Handy–Bessis bounds for a superconducting island with Josephson energy −6 cos 2φ + 20 cos 3φ

A superconducting island has H = 4n² + V in units of its charging energy e²/2C, with V = −6 cos 2φ + 20 cos 3φ. The phase φ has period 2π, and n = −i d/dφ counts Cooper pairs, with no cut-off. V has a local minimum of −26.0 at φ = π; local minima of −17.3 at φ ≈ ±0.985; a local maximum of 14.0 at φ = 0; local maxima of 23.3 at φ ≈ ±2.04. Bound the lowest level, E₀.

Bounds, including derived ones, are rounded outwards (lower ones down, upper ones up). Widths come from the printed numbers.

The lowest state has no node, so cₜ = ∫ψ cos tφ dφ are the moments of a positive measure. For a test function h, (H − E)h = R with
  R = −4h″ + (−6 cos 2φ + 20 cos 3φ − E)h.
At E = E₀, ∫Rψ dφ = 0. Taking h = cos tφ gives
  10cₜ₊₃ − 3cₜ₊₂ + [4t² − E]cₜ − 3cₜ₋₂ + 10cₜ₋₃ = 0
With c₀ = 1, in terms of E, c₁ and c₂,
  c₃ = 0.05E + 0.3c₂
  c₄ = 0.015E − 0.1c₁ + 0.1Ec₁ − 0.91c₂
  c₅ = (600 + 9E − 2060c₁ + 60Ec₁ − 3746c₂ + 200Ec₂)/2000
  c₆ = (−18200 − 3573E + 100E² − 180c₁ + 180Ec₁ − 32838c₂ + 1200Ec₂)/20000
  c₇ = (−54600 − 29919E + 600E² − 72540c₁ − 129460Ec₁ + 2000E²c₁ + 1126286c₂ − 14600Ec₂)/200000

Their Toeplitz matrix must be positive. Where that fails, some h has R > 0, which the integral above forbids at E₀. At E = −8.9,
  h = 107 − 54 cos φ + 54 cos 2φ − 50 cos 3φ + 10 cos 4φ − 6 cos 5φ + 4 cos 6φ − cos 7φ
  h″ = 54 cos φ − 216 cos 2φ + 450 cos 3φ − 160 cos 4φ + 150 cos 5φ − 144 cos 6φ + 49 cos 7φ
  R = 290.3 + 255.4 cos φ + 72.6 cos 2φ + 115 cos 3φ + 5 cos 4φ + 39.6 cos 5φ + 81.6 cos 6φ − 86.9 cos 7φ − 72 cos 8φ + 43 cos 9φ − 10 cos 10φ
R is positive, with minimum 1.4 at φ = π. As h > 0 too, the local energy E + R/h exceeds E, and E₀ > −8.9 (Barta).
At E = −7.7,
  h = −30 + 90 cos φ − 50 cos 2φ + 22 cos 3φ − 14 cos 4φ + 5 cos 5φ − 2 cos 6φ + cos 7φ
  h″ = −90 cos φ + 200 cos 2φ − 198 cos 3φ + 224 cos 4φ − 125 cos 5φ + 72 cos 6φ − 49 cos 7φ
  R = 139 + 77 cos φ − 13 cos 2φ + 56.4 cos 3φ + 62.2 cos 4φ − 30.5 cos 5φ − 41.4 cos 6φ + 48.7 cos 7φ + 56 cos 8φ − 23 cos 9φ + 10 cos 10φ
R is positive, with minimum 5.5 at φ ≈ ±2.82. Here h changes sign at φ ≈ ±1.74. Kept only where h < 0, so that hR < 0, the test function is a trial state of energy below E, so E₀ < −7.7.
The table has the best bounds found as more moments are used, each with an exactly checked h. Diagonalization guides the search for E. The interval's width is relative to the first excitation energy, E₁ − E₀ ≈ 5.37.

moments up to | largest parity block | E₀ | width | seconds
harmonic 4 | 3 | [−24.1, 20.0] | 8.2 | 0.04
harmonic 6 | 4 | [−13.6, 0.3] | 2.6 | 0.04
harmonic 8 | 5 | [−10.7, −5.5] | 0.97 | 0.04
harmonic 10 | 6 | [−8.70, −7.85] | 0.16 | 0.05
harmonic 12 | 7 | [−8.331, −8.234] | 0.018 | 0.06
harmonic 14 | 8 | [−8.2875, −8.2785] | 0.0017 | 0.06
harmonic 16 | 9 | [−8.28330, −8.28268] | 1.2×10⁻⁴ | 0.07
harmonic 20 | 11 | [−8.2829897, −8.2829879] | 3.4×10⁻⁷ | 0.1
harmonic 24 | 13 | [−8.28298877, −8.28298875] | 3.7×10⁻⁹ | 0.2

Perturbation theory about the free island multiplies its lowest state by 1 + h₁ + h₂ + …, with
  h₁ = (27 cos 2φ − 40 cos 3φ)/72
  h₂ = (−280800 cos φ + 3645 cos 4φ − 11232 cos 5φ + 8000 cos 6φ)/207360
Its energy term vanishes at order 3. Its partial sums, of the terms as rounded, compare with the best bounds on E₀ as follows.

order | energy term | sum | (sum − nearer bound)/(E₁ − E₀)
0 and 1 | 0 | 0 | 1.5
2 | −481/72 ≈ −6.681 | −6.681 | 0.30
4 | ≈ −2.431 | −9.112 | −0.15
5 | −6125/2048 ≈ −2.991 | −12.103 | −0.71
6 | ≈ −1.256 | −13.359 | −0.95

Let E* be the lowest level for V = −6 cos 2φ + 10 cos 3φ. With test functions h,
  R = −4h″ + (−6 cos 2φ + 10 cos 3φ − E)h
  5cₜ₊₃ − 3cₜ₊₂ + [4t² − E]cₜ − 3cₜ₋₂ + 5cₜ₋₃ = 0
  c₃ = 0.1E + 0.6c₂
  c₄ = 0.06E − 0.2c₁ + 0.2Ec₁ − 0.64c₂
  c₅ = 0.6 + 0.036E − 1.12c₁ + 0.12Ec₁ − 3.584c₂ + 0.2Ec₂
At E = −3.65,
  h = 299 − 250 cos φ + 160 cos 2φ − 96 cos 3φ + 26 cos 4φ − 10 cos 5φ + 4 cos 6φ − cos 7φ
  h″ = 250 cos φ − 640 cos 2φ + 864 cos 3φ − 416 cos 4φ + 250 cos 5φ − 144 cos 6φ + 49 cos 7φ
  R = 131.35 + 55.5 cos φ − 28 cos 2φ − 16.4 cos 3φ + 11.9 cos 4φ + 54.5 cos 5φ + 32.6 cos 6φ − 39.65 cos 7φ − 62 cos 8φ + 23 cos 9φ − 5 cos 10φ
R is positive, with minimum 3.9 at φ = π. Also h > 0, so E* > −3.65.
At E = −3.25,
  h = −251 + 303 cos φ − 167 cos 2φ + 88 cos 3φ − 30 cos 4φ + 10 cos 5φ − 4 cos 6φ + cos 7φ
  h″ = −303 cos φ + 668 cos 2φ − 792 cos 3φ + 480 cos 4φ − 250 cos 5φ + 144 cos 6φ − 49 cos 7φ
  R = 125.25 + 38.75 cos φ − 53.75 cos 2φ − 15 cos 3φ + 15.5 cos 4φ − 69.5 cos 5φ − 59 cos 6φ + 19.25 cos 7φ + 62 cos 8φ − 23 cos 9φ + 5 cos 10φ
R is positive, with minimum 2.6 at φ ≈ ±2.77. Here h < 0, so the local energy E + R/h is below E, and E* < −3.25.
Moments up to harmonic 24 put E* in [−3.45048281, −3.45048280], and E* − E₀ in [4.83250594, 4.83250597].